Shooting with a truncated series for a sextic-plus-octic potential in two dimensions

(a) A particle in two dimensions has H = −∇² + V with V = 2r⁸ + 9r⁶ (ħ²/2m = 1). E₀ is its lowest energy. Enclose E₀ with a few terms of a Taylor series.
(b) As in (a), with V = 4r⁸ + 9r⁶.
(c) As in (a), with V = 9r⁸ + 9r⁶.

Bounds are rounded outwards (lower ones down, upper ones up). Gaps and percentages come from the rounded numbers as printed.

(a) The ground state has no node, so work among radial states. Here ∇²ψ = ψ″ + ψ′/r, with weight r.

Solve (H − E)Pφ = 0 by a series P = Σcₙrⁿ with c₀ = 1, and cut it off, leaving (H − E)Pφ = Rφ. If P > 0 and R ≥ 0, Barta's inequality gives E₀ ≥ E. If R ≤ 0 up to a first zero of P, then Pφ cut off there is a trial state, and E₀ ≤ E.

With E = 3 and φ = e^(−2r²), n²cₙ = (8n − 11)cₙ₋₂ − 16cₙ₋₄ + 9cₙ₋₈ + 2cₙ₋₁₀. So c₂ = 5/4 and c₄ = (105/4 − 16)/16 = 41/64. Stopping there,
  P = 41r⁴/64 + 5r²/4 + 1 > 0
  R = 41r¹²/32 + 529r¹⁰/64 + 53r⁸/4 − 5r⁶/4 + 237r⁴/64 = (25/237)r⁴(r² − 237/40)² + 41r¹²/32 + 529r¹⁰/64 + 12461r⁸/948 ≥ 0
so E₀ ≥ 3.

With E = 5 and φ = e^(−2r²), n²cₙ = (8n − 13)cₙ₋₂ − 16cₙ₋₄ + 9cₙ₋₈ + 2cₙ₋₁₀. So c₂ = 3/4, c₄ = (57/4 − 16)/16 = −7/64 and c₆ = (−245/64 − 12)/36 = −1013/2304. Stopping there,
  P(2) = 1 + 3 − 7/4 − 1013/36 < 0
  −R = 1013r¹⁴/1152 + 1069r¹²/256 − 33r¹⁰/64 − 2273r⁸/144 + 8965r⁶/768 = r⁶(r² − 1)²(1013r⁴/1152 + 13673r²/2304 + 1915/192) + (1/2)r⁶(r² − 7/4)² + r⁶(43/256 − 49r²/2304) ≥ 0 up to r = 2
so E₀ ≤ 5.

So 3.00 ≤ E₀ ≤ 5.00, a gap of 42% of the zero-point energy. Numerically (uncertified) E₀ ≈ 4.722. On the same scale the lower bound misses it by 36%, and the upper by 5.9%.

(b) With E = 4 and φ = e^(−5r²/2), n²cₙ = (10n − 14)cₙ₋₂ − 25cₙ₋₄ + 9cₙ₋₈ + 4cₙ₋₁₀. So c₂ = 6/4 = 3/2 and c₄ = (39 − 25)/16 = 7/8. Stopping there,
  P = 7r⁴/8 + 3r²/2 + 1 > 0
  R = 7r¹²/2 + 111r¹⁰/8 + 35r⁸/2 − 103r⁶/8 + 11r⁴/4 = (10609/704)r⁴(r² − 44/103)² + 7r¹²/2 + 111r¹⁰/8 + 1711r⁸/704 ≥ 0
so E₀ ≥ 4.

With E = 16/3 and φ = e^(−2r²), n²cₙ = (8n − 40/3)cₙ₋₂ − 16cₙ₋₄ + 9cₙ₋₈ + 4cₙ₋₁₀. So c₂ = (8/3)/4 = 2/3, c₄ = (112/9 − 16)/16 = −2/9 and c₆ = (−208/27 − 32/3)/36 = −124/243. Stopping there,
  P(3/2) = 1 + 3/2 − 9/8 − 93/16 < 0
  −R = 496r¹⁴/243 + 148r¹²/27 − 2r¹⁰/3 − 4414r⁸/243 + 9695r⁶/729 = r⁶(r² − 1)²(496r⁴/243 + 2324r²/243 + 1006/81) + 4r⁶(r² − 13/36)² + 1043r⁶/2916 ≥ 0 up to r = 3/2
so E₀ ≤ 16/3 < 5.34.

So 4.00 ≤ E₀ ≤ 5.34, a gap of 27% of the zero-point energy. Numerically (uncertified) E₀ ≈ 4.888. On the same scale the lower bound misses it by 18%, and the upper by 9.2%.

(c) With E = 4 and φ = e^(−5r²/2), n²cₙ = (10n − 14)cₙ₋₂ − 25cₙ₋₄ + 9cₙ₋₈ + 9cₙ₋₁₀. So c₂ = 6/4 = 3/2 and c₄ = (39 − 25)/16 = 7/8. Stopping there,
  P = 7r⁴/8 + 3r²/2 + 1 > 0
  R = 63r¹²/8 + 171r¹⁰/8 + 45r⁸/2 − 103r⁶/8 + 11r⁴/4 = r⁴(r² − 1/3)²(63r⁴/8 + 213r²/8 + 99/4) + 117r⁸/8 + 2r⁶/3 ≥ 0
so E₀ ≥ 4.

With E = 6 and φ = e^(−3r²/2), n²cₙ = (6n − 12)cₙ₋₂ − 9cₙ₋₄ + 9cₙ₋₈ + 9cₙ₋₁₀. So c₂ = 0/4 = 0 and c₄ = (−9)/16 = −9/16. Stopping there,
  P(3/2) = 1 − 729/256 < 0
  −R = 81r¹²/16 + 81r¹⁰/16 − 9r⁸ − 225r⁶/16 + 27r⁴/2 = r⁴(r² − 1)²(81r⁴/16 + 243r²/16 + 45/4) + (81/16)r⁴(r² − 2/3)² ≥ 0 up to r = 3/2
so E₀ ≤ 6.

So 4.00 ≤ E₀ ≤ 6.00, a gap of 38% of the zero-point energy. Numerically (uncertified) E₀ ≈ 5.213. On the same scale the lower bound misses it by 23%, and the upper by 15%.